Weighted cluster bounds for the extended Hubbard model on the two-leg ladder at n = 1/4

Spin-½ electrons move on an infinite one-dimensional lattice with sites A and B in each cell. Each cell's bonds, with the far end's cell offset in brackets, are of two types:
  α (legs): A–A(1), B–B(1), with t = 1, V = 1
  β (rungs): A–B, with t = 0.7, V = 0.7
Each site has three bonds.

  H = Σ_bonds [−t T_ij + V n_i n_j] + Σ_sites U d_i,

with T_ij = Σ_σ (c†_iσ c_jσ + h.c.), n_i = n_i↑ + n_i↓ and d_i = n_i↑ n_i↓. Here U = 4. There are n = 1/4 electrons per site, or 1/2 per cell, and e is the ground-state energy per site. How well do clusters of 2 to 8 sites bound e from below?

Bounds are rounded outwards (lower ones down, upper ones up), and levels are rounded down unless marked “about”; a tiny safety margin can shift even round values. Unless stated otherwise, gaps and percentages come from the printed numbers.

Single bonds. Sharing each site's terms equally among its bonds writes H − μ Σ n_i, with μ = −3, as a sum of two-site operators h.
  α, 2 per cell: h = −T_12 + n_1 n_2 + (4/3)(d_1 + d_2) + (n_1 + n_2). Its covalent and even ionic singlets form [[3, −2], [−2, 10/3]]. With N = 0 to 4 electrons the lowest levels are 0, 0, 19/6 − (1/6)√145 ≥ 1.1597, 16/3 and 32/3.
  β, 1 per cell: h = −0.7 T_12 + 0.7 n_1 n_2 + (4/3)(d_1 + d_2) + (n_1 + n_2). Its covalent and even ionic singlets form [[2.7, −1.4], [−1.4, 10/3]]. The levels are 0, 0.3, 1.5812, 151/30 and 142/15.
A cell has ⟨Σ n_i⟩ = 0.5, so e ≥ [2 × (0) + 0 − 3 × 0.5]/2 = −0.7500.

Upper bounds come from trial states. Uncorrelated sites, filled at random so as to minimize just the on-site terms, have energy 27/320. A Hartree–Fock state in a quadrupled cell (local spins up to 0.06, hardly any net spin) gives e ≤ −0.5171. Matrix-product states of bond dimension 16, 40 and 100 give e ≤ −0.5457, −0.5492 and −0.5498. A gap is the distance from a lower bound to −0.5498, relative to the energy 27/320 + 0.5498 ≈ 0.6342 gained over the uncorrelated sites.

Anderson's clusters. Averaging a ground state over the lattice's symmetries keeps its energy and gives equivalent terms equal means. All sites are equivalent. So if a cluster operator h has the same total coefficient, for each type of term, as one cell of H − μ Σ n_i, then 2e − 0.5μ = ⟨h⟩, which is at least the lowest level λ of h over all sectors of particle number and Sᶻ. Each bound has its own best μ, and a cluster's means refer to a mixture of the lowest states of h with the right density. The table gives the lower bound on e when each total is shared equally, and when the shares are optimized. Sites are named by position, so B1 is site B of cell 1.
row | sites | shape | bonds | largest sector | equal weights | optimized | gap | seconds
(a) | A0 B0 A1 | path | 1α 1β | 9 | −0.7947 | −0.6751 | 20% | <0.1
(b) | A0 B0 A1 B1 | 4-ring | 2α 2β | 36 | −0.6751 | −0.6751 | 20% | <0.1
(c) | A0 A1 B1 A2 | star | 2α 1β | 36 | −0.7890 | −0.6751 | 20% | <0.1
(d) | A0 B0 A1 B1 A2 | 4-ring, one dangling site | 3α 2β | 100 | −0.6589 | −0.6301 | 13% | 0.1
(e) | A0 B0 A1 B1 A2 B2 | two 4-rings | 4α 3β | 400 | −0.6348 | −0.6119 | 9.8% | 0.2
(f) | A0 B0 A1 B1 A2 B2 A3 | two 4-rings, one dangling site | 5α 3β | 1225 | −0.6404 | −0.6060 | 8.9% | 1
(g) | A0 B0 A1 B1 A2 B2 A3 B3 | three 4-rings | 6α 4β | 4900 | −0.6323 | −0.6040 | 8.5% | 3
With equal weights (f) loses to some smaller cluster. Optimized, (d) with 5 sites beats every equal-weight row.

Number the sites as listed, from 1. Row (a) has bonds α 13, β 12. Its optimized weights, at μ = −2.7, round to
  h = −2 T_13 − 0.7 T_12 + 2.66 d_1 + 2.67 d_2 + 2.67 d_3 + 2 n_1 n_3 + 0.7 n_1 n_2 + 2.7 n_1 + 0.7 n_2 + 2 n_3.
With 0, 1, 2, … electrons the lowest levels are about 0.000, 0.000, 0.93, 3.94, 7.91, 17.58, 29.60. The proved minimum gives e ≥ [−0.0001 − 2.7 × 0.5]/2 ≥ −0.6751.

Row (d) has bonds α 13 24 35, β 12 34. Its optimized weights, at μ = −1.78, round to
  h = −0.45 T_13 − 0.49 T_24 − 1.06 T_35 − 0.22 T_12 − 0.48 T_34 + 1.22 d_1 + 1.12 d_2 + 2.82 d_3 + 1.79 d_4 + 1.05 d_5 + 1.12 n_1 n_3 + 0.59 n_2 n_4 + 0.29 n_3 n_5 + 0.31 n_1 n_2 + 0.39 n_3 n_4 + 0.27 n_1 + 0.4 n_2 + 1.51 n_3 + 0.6 n_4 + 0.78 n_5.
The levels are about 0.00, −0.371, −0.368, 0.27, 1.39, 2.86, 4.97, 7.96, 11.83, 17.68, 25.92. The proved minimum gives e ≥ [−0.3709 − 1.78 × 0.5]/2 ≥ −0.6305. A separate certificate, not shown, has less rounded coefficients, and its own minimum over all particle numbers gives −0.6301.

Row (e) has bonds α 13 24 35 46, β 12 34 56. Its optimized weights, at μ = −1.92, round to
  h = −2(T_13 + T_24 + T_35 + T_46)/4 − 0.07(T_12 + T_56)/2 − 0.63 T_34 + 2.69(d_1 + d_2 + d_5 + d_6)/4 + 5.31(d_3 + d_4)/2 + 2(n_1 n_3 + n_2 n_4 + n_3 n_5 + n_4 n_6)/4 + 0.53(n_1 n_2 + n_5 n_6)/2 + 0.17 n_3 n_4 + 1.33(n_1 + n_2 + n_5 + n_6)/4 + 2.51(n_3 + n_4)/2.
The levels are about 0.00, −0.265, −0.263, 0.18, 0.80, 1.84, 3.06, 4.55, 6.20, 9.45, 13.36, 19.49, 26.48. The proved minimum gives e ≥ [−0.2646 − 1.92 × 0.5]/2 = −0.6123. A separate certificate with less rounded coefficients gives −0.6119.

Row (g) has bonds α 13 24 35 46 57 68, β 12 34 56 78. In its certificate, at μ = −1.7, h is the sum over rows of the coefficient times the average of the operators.
operators | equal share | mean at equal shares (uncertified) | optimized coefficient, rounded
T_ij on α bonds, total −2:
  T_13, T_24, T_57, T_68 | 2/3 | 0.47 | −1
  T_35, T_46 | 1/3 | 0.63 | −1
T_ij on β bonds, total −0.7:
  T_12, T_78 | 1/2 | 0.33 | 0.13
  T_34, T_56 | 1/2 | 0.59 | −0.83
d_i, total 8:
  d_1, d_2, d_7, d_8 | 1/2 | 0.001 | 0.34
  d_3, d_4, d_5, d_6 | 1/2 | 0.01 | 7.66
n_i n_j on α bonds, total 2:
  n_1 n_3, n_2 n_4, n_5 n_7, n_6 n_8 | 2/3 | 0.01 | 1
  n_3 n_5, n_4 n_6 | 1/3 | 0.04 | 1
n_i n_j on β bonds, total 0.7:
  n_1 n_2, n_7 n_8 | 1/2 | 0.01 | 0.15
  n_3 n_4, n_5 n_6 | 1/2 | 0.06 | 0.55
n_i, total 3.4:
  n_1, n_2, n_7, n_8 | 1/2 | 0.17 | 0.19
  n_3, n_4, n_5, n_6 | 1/2 | 0.33 | 3.21
The levels are about 0.00, −0.27, −0.358, −0.354, −0.317, −0.21, −0.08, 0.20, 0.52, 1.32, 2.36, 4.46, 6.89, 10.60, 14.67, 19.90, 25.60. The proved minimum gives e ≥ [−0.3580 − 1.7 × 0.5]/2 = −0.6040. Equal weights let ⟨T_34⟩ exceed ⟨T_12⟩ by 0.26, and the optimum brings both to about 0.47.

Reweighting (g) gains 0.0283, or 34% of its gap at equal weights. By the unrounded bounds of separate runs, reweighting only n_i n_j gives 72% of that gain, only n_i gives 68%, only T_ij gives 56% and only d_i gives 24%. Reweighting all but n_i n_j gives 98%, all but n_i gives 84%, all but T_ij gives 89% and all but d_i gives 88%.

The gap 0.0542 of (g) splits among the terms of H by the difference of their uncertified means:
term | coefficient per site | mean in the bound | in the best trial state | part of the gap
T_ij on α bonds | −1 | 0.489 | 0.437 | 0.052
T_ij on β bonds | −0.35 | 0.469 | 0.472 | −0.001
d_i | 4 | 0.0043 | 0.0042 | −0.0004
n_i n_j on α bonds | 1 | 0.021 | 0.025 | 0.004
n_i n_j on β bonds | 0.35 | 0.030 | 0.029 | −0.0004

Result: −0.6040 ≤ e ≤ −0.5498, a gap of 8.5%. The lower bound comes from row (g), as worked above. The best mean-field energy found, −0.5171, is too high by 0.0327 to 0.0869.